Moments of a positive wave function for a sextic potential in four dimensions

(a) A particle in four dimensions has H = −∇² + V with V = r⁶/4 + r⁴/2 − 2r² (ħ²/2m = 1). E₀ is its lowest energy. Enclose E₀ by the method of Handy and Bessis, with no trial state.
(b) As in (a), with V = r⁶ + r⁴ − 2r².
(c) As in (a), with V = 4r⁶ + 2r⁴ − 2r².

Bounds are rounded outwards (lower ones down, upper ones up). Gaps and percentages come from the rounded numbers as printed.

(a) The ground state has no node, so work among radial states. Here ∇²ψ = ψ″ + 3ψ′/r, with weight r³.

The lowest eigenfunction ψ is positive, so μₙ = (r²ⁿ e^(−r⁴/8 − r²/4), ψ) are moments of a positive measure; set μ₀ = 1. Moving H onto the test function gives Eμₙ = (H(r²ⁿ e^(−r⁴/8 − r²/4)), ψ), which fixes each next moment.

Eμ₀ = 2μ₀ + 3μ₁/4 gives μ₁ = (4E − 8)/3. Now μ₁ ≥ 0, that is E ≥ 2.

Eμ₁ = −8μ₀ + 4μ₁ + 11μ₂/4 gives μ₂ = (16E² − 96E + 224)/33. By Cauchy–Schwarz, μ₀μ₂ − μ₁² ≥ 0, that is −4E² + 13E − 1 ≥ 0. Its real zeros are near 0.0788 and 3.1712. It is negative for E ≥ 3.18, so E₀ < 3.18.

Eμ₂ = −24μ₁ + 6μ₂ + 19μ₃/4 gives μ₃ = (64E³ − 768E² + 7424E − 13824)/627. By Cauchy–Schwarz, μ₁μ₃ − μ₂² ≥ 0, that is −4E⁴ + 37E³ + 162E² − 868E + 514 ≥ 0. Its real zeros are near −5.61, 0.696, 2.93411 and 11.2. It is negative on [2, 2.934], so E₀ > 2.934.

Eμ₃ = −48μ₂ + 8μ₃ + 27μ₄/4 gives μ₄ = (256E⁴ − 5120E³ + 112640E² − 643072E + 1259520)/16929. By Cauchy–Schwarz, μ₂μ₄ − μ₃² ≥ 0, that is −4E⁶ + 77E⁵ + 377E⁴ − 8188E³ − 3196E² + 61976E + 24504 ≥ 0. Its real zeros are near −9.69, −2.68, −0.396, 3.06039, 10.7 and 18.3. It is negative on [3.061, 3.18], so E₀ < 3.061.

So 2.934 ≤ E₀ ≤ 3.061, a gap of 3.0% of the zero-point energy (4.27). Numerically (uncertified) E₀ ≈ 3.0114. On the same scale the lower bounds 2.000 and 2.934 miss it by 24% and 1.8%, and the upper bounds 3.180 and 3.061 by 3.9% and 1.2%.

(b) The lowest eigenfunction ψ is positive, so μₙ = (r²ⁿ e^(−r⁴/4 − r²/4), ψ) are moments of a positive measure; set μ₀ = 1. Moving H onto the test function gives Eμₙ = (H(r²ⁿ e^(−r⁴/4 − r²/4)), ψ), which fixes each next moment.

Eμ₀ = 2μ₀ + 15μ₁/4 gives μ₁ = (4E − 8)/15. Now μ₁ ≥ 0, that is E ≥ 2.

Eμ₁ = −8μ₀ + 4μ₁ + 31μ₂/4 gives μ₂ = (16E² − 96E + 608)/465. By Cauchy–Schwarz, μ₀μ₂ − μ₁² ≥ 0, that is −8E² + 17E + 223 ≥ 0. Its real zeros are near −4.32 and 6.4480. It is negative for E ≥ 6.45, so E₀ < 6.45.

Eμ₂ = −24μ₁ + 6μ₂ + 47μ₃/4 gives μ₃ = (64E³ − 768E² + 16640E − 38400)/21855. By Cauchy–Schwarz, μ₁μ₃ − μ₂² ≥ 0, that is −8E⁴ + 65E³ + 1770E² − 6644E − 15334 ≥ 0. Its real zeros are near −13.0, −1.64, 5.0976 and 17.6. It is negative on [2, 5.09], so E₀ > 5.09.

So 5.09 ≤ E₀ ≤ 6.45, a gap of 22% of the zero-point energy (6.23). Numerically (uncertified) E₀ ≈ 5.597. On the same scale the lower bounds 2.00 and 5.09 miss it by 58% and 8.1%, and the upper by 14%.

(c) The lowest eigenfunction ψ is positive, so μₙ = (r²ⁿ e^(−r⁴/2 − r²/4), ψ) are moments of a positive measure; set μ₀ = 1. Moving H onto the test function gives Eμₙ = (H(r²ⁿ e^(−r⁴/2 − r²/4)), ψ), which fixes each next moment.

Eμ₀ = 2μ₀ + 39μ₁/4 gives μ₁ = (4E − 8)/39. Now μ₁ ≥ 0, that is E ≥ 2.

Eμ₁ = −8μ₀ + 4μ₁ + 71μ₂/4 gives μ₂ = (16E² − 96E + 1376)/2769. By Cauchy–Schwarz, μ₀μ₂ − μ₁² ≥ 0, that is −16E² + 25E + 1535 ≥ 0. Its real zeros are near −9.04 and 10.607. It is negative for E ≥ 10.7, so E₀ < 10.7.

Eμ₂ = −24μ₁ + 6μ₂ + 103μ₃/4 gives μ₃ = (64E³ − 768E² + 35072E − 87552)/285207. By Cauchy–Schwarz, μ₁μ₃ − μ₂² ≥ 0, that is −16E⁴ + 121E³ + 9594E² − 34324E − 283766 ≥ 0. Its real zeros are near −22.2, −4.05, 7.511 and 26.3. It is negative on [2, 7.5], so E₀ > 7.5.

So 7.50 ≤ E₀ ≤ 10.70, a gap of 35% of the zero-point energy (9.03). Numerically (uncertified) E₀ ≈ 8.711. On the same scale the lower bounds 2.00 and 7.50 miss it by 74% and 13%, and the upper by 22%.